Bounds on the pair-binding energy of a 10-site piece of the triangular lattice in the attractive Hubbard model

The sites, with one orbital each, lie on a triangular grid:

 1   2       3
   4   5   6   7
         8   9
              10

The 15 nearest-neighbour bonds are 1–2, 4–5–6–7, 8–9–10, 1–4, 2–4, 2–5, 3–6, 3–7, 5–8, 6–8, 6–9 and 7–9. The Hamiltonian is H = −t Σ hᵢⱼ + Σ εᵢnᵢ + U Σ nᵢ↑nᵢ↓, where hᵢⱼ = Σσ (c†ᵢσ cⱼσ + h.c.) hops along a bond. Here t = −1 and U = −2, so energies are in units of |t|. The site energy εᵢ is 1 on site 10, and 0 elsewhere.

E(N) is the lowest energy of this finite lattice model with N electrons and any spin. We bound Δ = E(8) + E(6) − 2E(7).

Bounds are rounded outwards (lower ones down, upper ones up). Differences and percentages come from the printed numbers.

The one-electron levels are −2.133, −1.622, −1.398, −1, −0.737, −0.177, 0.838, 1.348, 2.451 and 3.430, so seven free electrons leave an open shell, with one in the orbital at −1. Site by site, the frontier orbital is (0, 0.71, 0, −0.71, 0, 0, 0, 0, 0, 0) at −1.

energy | N = 6 | N = 7 | N = 8 | second difference
free electrons | −10.306 | −11.306 | −12.306 | 0.000
least interaction energy | −6 | −6 | −8 | −2
best determinant found (upper bounds) | −12.826 | −14.176 | −16.408 | −0.882
Lanczos vector (upper bounds) | −13.224 | −14.554 | −16.814 | −0.930

The Lanczos vectors have spins 0, 1/2 and 0. To prove Δ < 0, a lower bound on E(7) must exceed the mean of its neighbours' upper bounds, −15.019. For each N we minimize ⟨H⟩ over moments for which ⟨A†B⟩ is a positive semidefinite matrix and ⟨A†(Σnᵢ − N)⟩ = 0, averaging over the symmetry (2↔4), and verify the dual solution in interval arithmetic. For N = 7 every multiplet has a member with total Sᶻ = ½, so that is fixed too. Rung 0 draws A and B from 1, cᵢσ, nᵢ, nᵢ↑nᵢ↓, cᵢ↑cᵢ↓ and the spins Sᵢ, and each later rung adds a family, all together with adjoints, spin-rotated images and i ↔ j.

rung | added | most moments | seconds | E(6) ≥ | E(7) ≥ | E(8) ≥ | Δ ≥ | Δ ≤
0 | – | 505 | 0.3 | −16.306 | −17.306 | −20.306 | −7.504 | 4.574
1 | nᵢ↓cᵢ↑ on the 10 sites | 725 | 0.5 | −13.678 | −15.273 | −17.339 | −1.909 | 0.508
2 | c†ⱼ↓cᵢ↑cᵢ↓ on the 15 bonds | 1931 | 3.8 | −13.576 | −15.131 | −17.219 | −1.687 | 0.224
3 | nᵢcⱼ↑ on the 15 bonds | 3773 | 18 | −13.330 | −14.778 | −16.929 | −1.151 | −0.482

Rung 3 is the first to prove Δ < 0, so no chemical potential makes N = 7 the ground state. Moving one electron between two separate copies that hold 7 each lowers their total energy by 0.482 to 1.151. The last brackets on the three energies are 0.106, 0.224 and 0.115 wide, which makes that on Δ 0.669 wide, or 72% of the trial states' |Δ|.

Rung 2 gives these bounds when it is told less about the sector. With only the mean number fixed, it admits an equal mixture of 6 and 8 electrons, so no list of operators could prove Δ < 0.

rung 2 with | E(6) ≥ | E(7) ≥ | E(8) ≥ | Δ ≥ | Δ ≤
no condition on Sᶻ | −13.576 | −15.447 | −17.219 | −1.687 | 0.856
only ⟨Σnᵢ⟩ = N | −13.576 | −15.448 | −17.220 | −1.688 | 0.858

These are some of the last rung's uncertified moments, with the symmetry-averaged trial states' in brackets.

moment | N = 6 | N = 7 | N = 8
⟨n₁⟩ | 0.279 (0.262) | 0.430 (0.377) | 0.400 (0.360)
⟨n₂⟩ | 0.311 (0.281) | 0.699 (0.727) | 1.240 (1.325)
⟨n₃⟩ | 0.416 (0.397) | 0.480 (0.445) | 0.429 (0.361)
⟨n₅⟩ | 0.882 (0.924) | 0.815 (0.798) | 0.828 (0.822)
⟨n₆⟩ | 1.323 (1.365) | 1.306 (1.335) | 1.348 (1.385)
⟨n₇⟩ | 0.744 (0.731) | 0.828 (0.838) | 0.761 (0.690)
⟨n₈⟩ | 0.784 (0.766) | 0.799 (0.826) | 0.769 (0.705)
Σ⟨nᵢ↑nᵢ↓⟩ | 1.829 (1.758) | 2.111 (2.026) | 2.630 (2.552)

Around other electron numbers, rung 2 gives:

N | E(N) ≥ | E(N) ≤ | Δ ≥ | trial Δ | Δ ≤
3 | −7.004 | −6.683 | – | – | –
4 | −9.523 | −9.202 | 0.089 | 0.762 | 1.404
5 | −11.311 | −10.959 | −1.181 | −0.508 | 0.196
6 | −13.576 | −13.224 | 0.006 | 0.935 | 1.639
7 | −15.131 | −14.554 | −1.687 | −0.930 | 0.224
8 | −17.219 | −16.814 | −0.017 | 0.954 | 1.764
9 | −18.514 | −18.120 | −1.299 | −0.514 | 0.274
10 | −20.320 | −19.940 | 0.209 | 0.901 | 1.661
11 | −21.157 | −20.859 | – | – | –